A strict-correlation bound on the ground state of five electrons hopping on 9 sites of a honeycomb lattice

A finite lattice model has five spin-polarized electrons, at most one per site. Along two unit vectors at 60°, the sites are A (0,0), B (1,0), C (3,0), D (1,1), E (2,1), F (0,2), G (2,2), H (0,3), J (1,3):

  A B   C
     D E
    F   G
     H J

The Coulomb pair energy 100/r is rounded to w = 100, 58, 50, 38, 33, 29, 28 at squared distances r² = 1, 3, 4, 7, 9, 12, 13. A trap 10r² around D gives the rounded site energies v = A 30, B 10, C 30, D 0, E 10, F 10, G 30, H 30, J 40. With n_i counting the particles on site i, the Hamiltonian is Ĥ = T + Σ v_i n_i + W, where W is the total repulsion and T hops with amplitude −t = −10 along the bonds AB, BD, CE, DE, DF, EG, FH, GJ, HJ. E₀ is its lowest eigenvalue.

Bounds are rounded outwards (lower ones down, upper ones up). Gaps come from the printed numbers.

The pair energies are
    B  C   D   E   F   G   H   J
A 100 33  58  38  50  29  33  28
B     50 100  58  58  38  38  33
C         58 100  38  58  33  38
D            100 100  58  58  50
E                 58 100  50  58
F                     50 100  58
G                         58 100
H                            100

Upper bounds. Without hopping, the best configuration (list of occupied sites) is ACDGH, with repulsion 33 + 58 + 29 + 33 + 58 + 58 + 33 + 58 + 58 + 58 = 476 and site energy 120, so E₀ ≤ 596. A trial vector from diagonalizing 126 states gives E₀ ≤ 571.11, with ⟨n⟩ = A 0.97, B 0.33, C 0.98, D 0.58, E 0.07, F 0.24, G 0.81, H 0.81, J 0.21. Gaps are relative to the 24.89 that hopping gains.

Lower bounds. For any potential u, Ĥ = (T + Σ (v_i + u_i) n_i) + (W − Σ u_i n_i). The first part describes free fermions, and is at least the sum of its lowest filled levels, which are rounded down here. The second is classical, and is at least its minimum over the 126 configurations.
1. Take u = 0. The filled levels sum to −14.26 + 3.55 + 5.59 + 15.75 + 24.70 = 35.33. The classical minimum is 470, at ABCGH. So E₀ ≥ 505.33 (gap 264%).
2. Take u = −v, which leaves bare hopping. The filled levels sum to −22.22 − 14.15 − 12.40 − 7.27 + 0.00 = −56.04. The classical minimum is 476 + 120 = 596, at ACDGH. So E₀ ≥ 539.96 (gap 125%).
3. Take the mean field of the trial occupations, Σ_{j≠i} w_ij ⟨n_j⟩, rounded and shifted: u = (0, 120, 10, 112, 190, 131, 48, 36, 114). The filled levels sum to 28.99 + 39.36 + 63.46 + 76.04 + 104.66 = 312.51. The classical minimum is 539 − 555 = −16, at ABEFJ (tied with BCEFJ). So E₀ ≥ 296.51 (gap 1103%).
4. Maximize over u, which is Kohn–Sham theory with the strictly correlated functional, and round: u = (0, 50, 10, 57, 63, 52, 31, 28, 24). The filled levels sum to 26.58 + 35.89 + 41.76 + 48.42 + 53.64 = 206.29. The classical minimum is 486 − 136 = 350, at ABCFJ (tied with ABEFJ, ACDGH, ACEFJ, BCEFJ and BCFGH). So E₀ ≥ 556.29 (gap 60%).

Before u is rounded, mixtures of the free ground states and of the classical minima share one density, A 0.94, B 0.26, C 0.95, D 0.62, E 0.22, F 0.38, G 0.62, H 0.62, J 0.38 (uncertified; rounding makes them total 4.99). The determinant of the filled levels is itself a trial state, with energy at most 580.4. The gap of 14.82 has two sources: the trial vector lies 5.85 above step 4's sum of levels and 8.97 above its classical minimum. Eight of the vector's likeliest configurations are
configuration | repulsion W | Σu | W − Σu above its minimum | probability
ACDGH | 476 | 126 | 0 | 0.409
ABCGH | 470 | 119 | 1 | 0.183
ACDHJ | 489 | 119 | 20 | 0.059
ACFGH | 482 | 121 | 11 | 0.058
ABCFG | 504 | 143 | 11 | 0.042
ACDFG | 532 | 150 | 32 | 0.033
ABCFJ | 486 | 136 | 0 | 0.031
ABCHJ | 486 | 112 | 24 | 0.026

Changing the hopping, with u optimized anew and each gap relative to that hopping's gain:
t | E₀ ≥, with u = 0 | E₀ ≥, best u | E₀ ≤ | gap
2 | 528.6 | 591.73 | 594.35 | 159%
5 | 522.4 | 579.71 | 587.88 | 101%
10 | 505.3 | 556.29 | 571.11 | 60%
20 | 457.9 | 505.02 | 526.96 | 32%
50 | 294.9 | 342.05 | 371.65 | 13%
200 | −543.0 | −490.04 | −458.82 | 3.0%